An image state above a dielectric film

A film of thickness d = 5 and permittivity 2 lies on a metal, so v = (1/12)/z + (2/9)Σ (−1/3)ⁿ⁻¹/(z + 5n) over n ≥ 1. In atomic units H = −½ d²/dz² + V on the continuum z > 0, with a hard wall at 0 and V = −v. Enclose E, the second level.

Bounds are rounded outwards (lower ones down, upper ones up), and coefficients so as to raise the parabola. Gaps and percentages come from the printed numbers.

Near 0, v ≈ (1/12)/z + 0.03836, and far out v ≈ 0.25/z − 0.625/z². Since V ≥ −0.25/z, the Coulomb level with one node, n = 2, gives E ≥ −0.25²/(2·2²) = −1/128. V is concave in z², so it lies below the parabola −0.00642 + 0.0000006878z² that touches at z = 55. Its frequency is ω = √0.0000013756, so E ≤ −0.00642 + 3.5ω ≤ −0.00231.

Some values, each from the unrounded v:
z | z·v | V | parabola
1 | 0.115 | −0.115 | −0.00642
3 | 0.153 | −0.0509 | −0.00641
8 | 0.194 | −0.0242 | −0.00638
20 | 0.223 | −0.0111 | −0.00614
30 | 0.231 | −0.00770 | −0.00580
50 | 0.238 | −0.00476 | −0.00470
80 | 0.242 | −0.00303 | −0.00202
200 | 0.247 | −0.00123 | 0.0211

Temple's E ≥ ⟨H⟩ − variance/(ρ − ⟨H⟩) needs a floor ρ under all but two levels. Counting nodes in a staircase below V gives ρ = −0.00268.

Lehmann's and Ritz's bounds from z (1 + (α − 1/12)z)exp(−αz), with a geometric sequence of α chosen afresh in each row. The moments (uncertified) are Ritz's, and the variance is that of the mixture with the highest Temple bound. Gaps are relative to the binding at the best upper bound.
functions | first α | ratio | ⟨z⟩ | ⟨v⟩ | variance | lower | upper | gap/binding | seconds, given the α
2 | 0.11 | 1.2 | 31.7 | 0.00983 | 2.0e-7 | −0.005258 | −0.005176 | 0.016 | 0.03
3 | 0.089 | 1.5 | 33.5 | 0.00931 | 3.8e-8 | −0.005213 | −0.005199 | 0.0027 | 0.02
4 | 0.09 | 1.5 | 33.7 | 0.00928 | 1.5e-9 | −0.00520128 | −0.00520085 | 8.3e-5 | 0.02
6 | 0.05 | 1.5 | 33.8 | 0.00927 | 2.3e-10 | −0.005201018 | −0.005200968 | 9.6e-6 | 0.03
9 | 0.1 | 1.2 | 33.8 | 0.00926 | 9.0e-12 | −0.00520099219 | −0.00520099167 | 1.0e-7 | 0.04

So −0.00520099219 ≤ E ≤ −0.00520099167. Half of the variance comes from z < 9.0 with two functions, and from z < 74 with 9. Relative to the binding energy, the earlier lower bound falls short of the best upper one by 50% (Coulomb). The state is bound by about 142 meV, 1.8 nm above the wall on average.

Some low levels:
level | parabola | lower | upper
1 | −0.00956 | −0.0151666 | −0.0151665
2 | −0.00231 | −0.0052010 | −0.0052009
3 | −0.000991 | −0.0026178 | −0.0026176
4 | −0.000543 | −0.0015734 | −0.0015733
The first two levels' upper bounds give binding energies in the ratio 2.9, against 4 for 1/z.